Relaxation rate of a kinetically constrained three-state chain

In equilibrium the sites of an infinite chain independently hold 0, 1 or 2, with probabilities 1/6, 1/2 and 1/3. Site i is redrawn at rate 1 in the surroundings 0·0, 1·1, 1·2, 2·1 and at rate 2 in the surroundings 0·1, 0·2 (the dot is site i), and is frozen otherwise. Bound the generator's gap Δ.

All bounds are rounded outwards (lower ones down, upper ones up). The percentage width comes from the printed bounds, as does the percentage after “at least”, which is rounded down.

Minus the generator is H = Σhᵢ, where hᵢ = g(1 − average over site i), and the rate g depends on the context, which is written with a dot for that site. A site with 1 on its right is always mobile, so that string can spread to free any site, and only constants are invariant.

On 2 free sites (in parentheses) between fixed ones, the slowest blocks of H are
0(00,01,02,10,11,12,20,21,22)0: [[10,−3,−2,−3,0,0,−2,0,0], [−1,13,−2,0,−6,0,0,−4,0], [−1,−3,14,0,0,−6,0,0,−4], [−1,0,0,3,0,0,−2,0,0], [0,−2,0,0,6,0,0,−4,0], [0,0,−2,0,0,6,0,0,−4], [−1,0,0,−3,0,0,4,0,0], [0,−2,0,0,−6,0,0,8,0], [0,0,−2,0,0,−6,0,0,8]]/6, characteristic polynomial x(x − 1)(x − 2)²(3x² − 9x + 1)(36x³ − 144x² + 145x − 12), eigenvalues 0, 0.0908, (9 − √69)/6, 1, 1.57, …
1(00,01,02,11,12,21,22)0: [[5,−3,−2,0,0,0,0], [−1,8,−2,−3,0,−2,0], [−1,−3,9,0,−3,0,−2], [0,−1,0,3,0,−2,0], [0,0,−1,0,3,0,−2], [0,−1,0,−3,0,4,0], [0,0,−1,0,−3,0,4]]/6, characteristic polynomial x(x − 1)²(36x² − 72x + 31)(6x² − 12x + 1), eigenvalues 0, (6 − √30)/6, (6 − √5)/6, 1 (×2), (6 + √5)/6, …

Upper bounds. A test function Σₓe^(ikx)uₓ gives Δ ≤ f/S, its Dirichlet form over its variance, per site. Below, [w] is 1 where the string w occurs and 0 elsewhere. For u = [20] at k = π, f sums probability × rate × |change|² over one direction of each move that contributes: 0(2→0)0 1/108 × 1/6 × 1; 0(2→1)0 1/108 × 1/2 × 1; 2(1→0)1 1/12 × 1/6 × 1; 2(2→0)1 1/18 × 1/6 × 1. S is the Fourier sum of the covariances at all distances. The best few distinct bounds from each length of string, with k the best multiple of π/2 or π/3 for each u:
u | mean | covariance at distance 0, 1, … | k | S | f | Δ ≤
[0] | 1/6 | 5/36 | 0 | 5/36 | 10/81 | 8/9
[20] | 1/18 | 17/324, −1/324 | π | 19/324 | 19/648 | 1/2
[22] | 1/9 | 8/81, 2/81 | 0 | 4/27 | 8/81 | 2/3
[120] | 1/36 | 35/1296, −1/1296, −1/1296 | π/2 | 37/1296 | 5/216 | 30/37
[222] | 1/27 | 26/729, 8/729, 2/729 | 0 | 46/729 | 8/243 | 12/23
Optimizing u on 1, 2, 3, 4, 5 sites (2, 6, 18, 54, 162 parameters, 0.1 s) gives Δ ≤ 8/9, 0.422, 0.308, 0.288, 0.284 at k = 0, 13π/24, 25π/48, π/2, π/2.

Lower bounds. Let εₘ be the least nonzero level of m consecutive terms with the worst fixed boundary. Terms more than 1 apart commute, so their products are ≥ 0, and ‖h‖ ≤ 2. Squaring the block and adding its translates, as Knabe did, then gives Δ ≥ (mεₘ − 2)/(m − 1), which no length below makes positive. More flexibly, a semidefinite program makes Σᵢⱼhᵢhⱼ/(m − |i − j|) − γΣhᵢ/m + Y⊗1 − 1⊗Y ≥ 0 on the block, where Y acts on the excited states of m − 1 terms, within each class of strings that they connect. Over all translates Y cancels and only distant products are missing, so H² ≥ γH and Δ ≥ γ.
m | largest matrix | εₘ ≥ | that boundary | unknowns in Y | γ | seconds
2 | 9 | 0.0871 | 1…0 | 18 | fails (≈ −0.77) | 0.03
3 | 27 | 0.0141 | 1…0 | 260 | 0.0283 | 0.1
4 | 81 | 0.0145 | 1…0 | 3009 | 0.0510 | 5
5 | 243 | 0.0146 | 1…0 | – | not run | 0.2

What mattered at m = 3. Each version of that inequality is limited by a worst block state (uncertified), whose products at distance 0, 1, … add up to about the best γ, in units of its energy. With Y = 0 it has 8, 48, 44% of its energy on successive terms, whereas Y forces equal shares.
version | % of its energy in the leading contexts | products by distance | γ
Y = 0 | 0·0: 86, 1·1: 5, 0·1: 4, 1·2: 3, the rest: 2 | 1.065, −1.570, ≈0 | none
no products beyond distance 1 | 0·0: 97, 0·1: 1, 0·2: 1, the rest: 1 | 1.017, −1.754 | none
full | 2·1: 83, 1·1: 8, 1·2: 5, 0·2: 2, the rest: 2 | 1.0266, −1.0855, 0.0872 | 0.0283

So 0.0510 ≤ Δ ≤ 0.284, a width of 82% of the upper bound. The level ε₅ ≤ 0.0147, with <1, 1, 12, 50, 37% of its energy on successive terms, lies at least 71% below Δ: the ends put it inside the bulk gap.